Sums of squares for a spin-½ chain with XXX and Z terms

Each site n ∈ ℤ has a spin ½, with Pauli matrices Xₙ, Yₙ, Zₙ, and

H = Σₙ [−XₙXₙ₊₁Xₙ₊₂ + 2 Zₙ].

Bound the ground-state energy per site, e, by writing H as a constant plus squares.

Bounds are rounded outwards (lower ones down, upper ones up), but values after ≈ are rounded to the nearest. Gaps come from the printed numbers.

Term by term, e ≥ −3. Anticommuting terms do better: (−X₁X₂X₃ + 2Z₁)² = 5, so e ≥ −√5 ≥ −2.237.

A square A†A has a nonnegative mean, and a Pauli string's lies in [−1, 1]. Write ≃ for equality once summed over translates.
A = 4 + 2Z₂ + 2Z₃ − 2X₁X₂X₃ − X₁Y₂Y₃ + X₂Y₃Y₄ has A†A = 30 + 16Z₂ + 16Z₃ + 4Z₂Z₃ − 16X₁X₂X₃ − 8X₁Y₂Y₃ + 8X₂Y₃Y₄ ≃ 30 + 32Z₁ + 4Z₁Z₂ − 16X₁X₂X₃.
B = 6 + 3Z₃ − 3Z₃Z₄ − 2X₁X₂X₃ − X₁Y₂Y₃ + X₂Y₃Y₄ has B†B = 60 + 36Z₃ − 18Z₄ − 4Z₂Z₃ − 36Z₃Z₄ − 24X₁X₂X₃ − 12X₁Y₂Y₃ + 6X₂X₃X₄ + 12X₂Y₃Y₄ ≃ 60 + 18Z₁ − 40Z₁Z₂ − 18X₁X₂X₃.
The summand of H is then ≃ (5/89) A†A + (1/178) B†B − 180/89 + (9/89) Z₁, so e ≥ −180/89 − 9/89 = −189/89 ≈ −2.1236.

Matrix-product states of bond dimension χ give e ≤ −2.041 (χ = 2), −2.08583 (χ = 4) and −2.08584 (χ = 8 to 32). From its unrounded means, the best has ⟨A†A⟩ = 0.493 and ⟨B†B⟩ = 0.97. With their weights these contribute 0.0277 + 0.0054 = 0.0331 to its excess of about 0.0378 over −189/89, and the leftover strings the rest. The best product state found has −2.00000, which puts the correlation energy at about 0.08584. Gaps to −2.08584 below are fractions of that.

A semidefinite program finds the best squares built from all strings, of limited length, in a window of sites, with leftover terms of H bounded by their size:

most factors | most sites spanned | window | strings | e ≥ | gap | time
1 | 1 | 4 | 13 | −3 | 11× | 0.02 s
1 | 1 | 12 | 37 | −3 | 11× | 0.02 s
2 | 2 | 4 | 40 | −2.112 | 30% | 0.03 s
2 | 2 | 10 | 112 | −2.0907 | 5.7% | 0.08 s
2 | 3 | 6 | 100 | −2.0934 | 8.8% | 0.06 s
3 | 3 | 4 | 112 | −2.104 | 21% | 0.05 s
3 | 3 | 6 | 208 | −2.0930 | 8.3% | 0.2 s
2 | 3 | 10 | 184 | −2.0878 | 2.3% | 0.2 s
3 | 3 | 8 | 304 | −2.08660 | 0.89% | 1 s
3 | 3 | 12 | 496 | −2.08606 | 0.26% | 6 s
3 | 4 | 6 | 397 | −2.0930 | 8.3% | 0.8 s
4 | 4 | 6 | 640 | −2.0930 | 8.3% | 3 s

So −2.08606 ≤ e ≤ −2.08584. The lower bound comes from the row (3, 3, 12), by a separate certificate that is not printed. The row (2, 3, 10) falls from −2.0878 to −2.0898 when the squares may not use Xₙ anywhere, −2.0893 without Yₙ, −2.0891 without XₙXₙ₊₁, −2.0883 without YₙXₙ₊₁, −2.0883 without XₙYₙ₊₁, −2.0881 without YₙZₙ₊₁, −2.0881 without ZₙYₙ₊₁ and −2.0880 without XₙZₙ₊₁. Other strings, which it uses no more than these, were not tested.

uncertified mean | best row's optimum | trial state
XₙXₙ₊₁Xₙ₊₂ | 0.179 | 0.177
Zₙ | −0.954 | −0.954
ZₙZₙ₊₁ | 0.966 | 0.967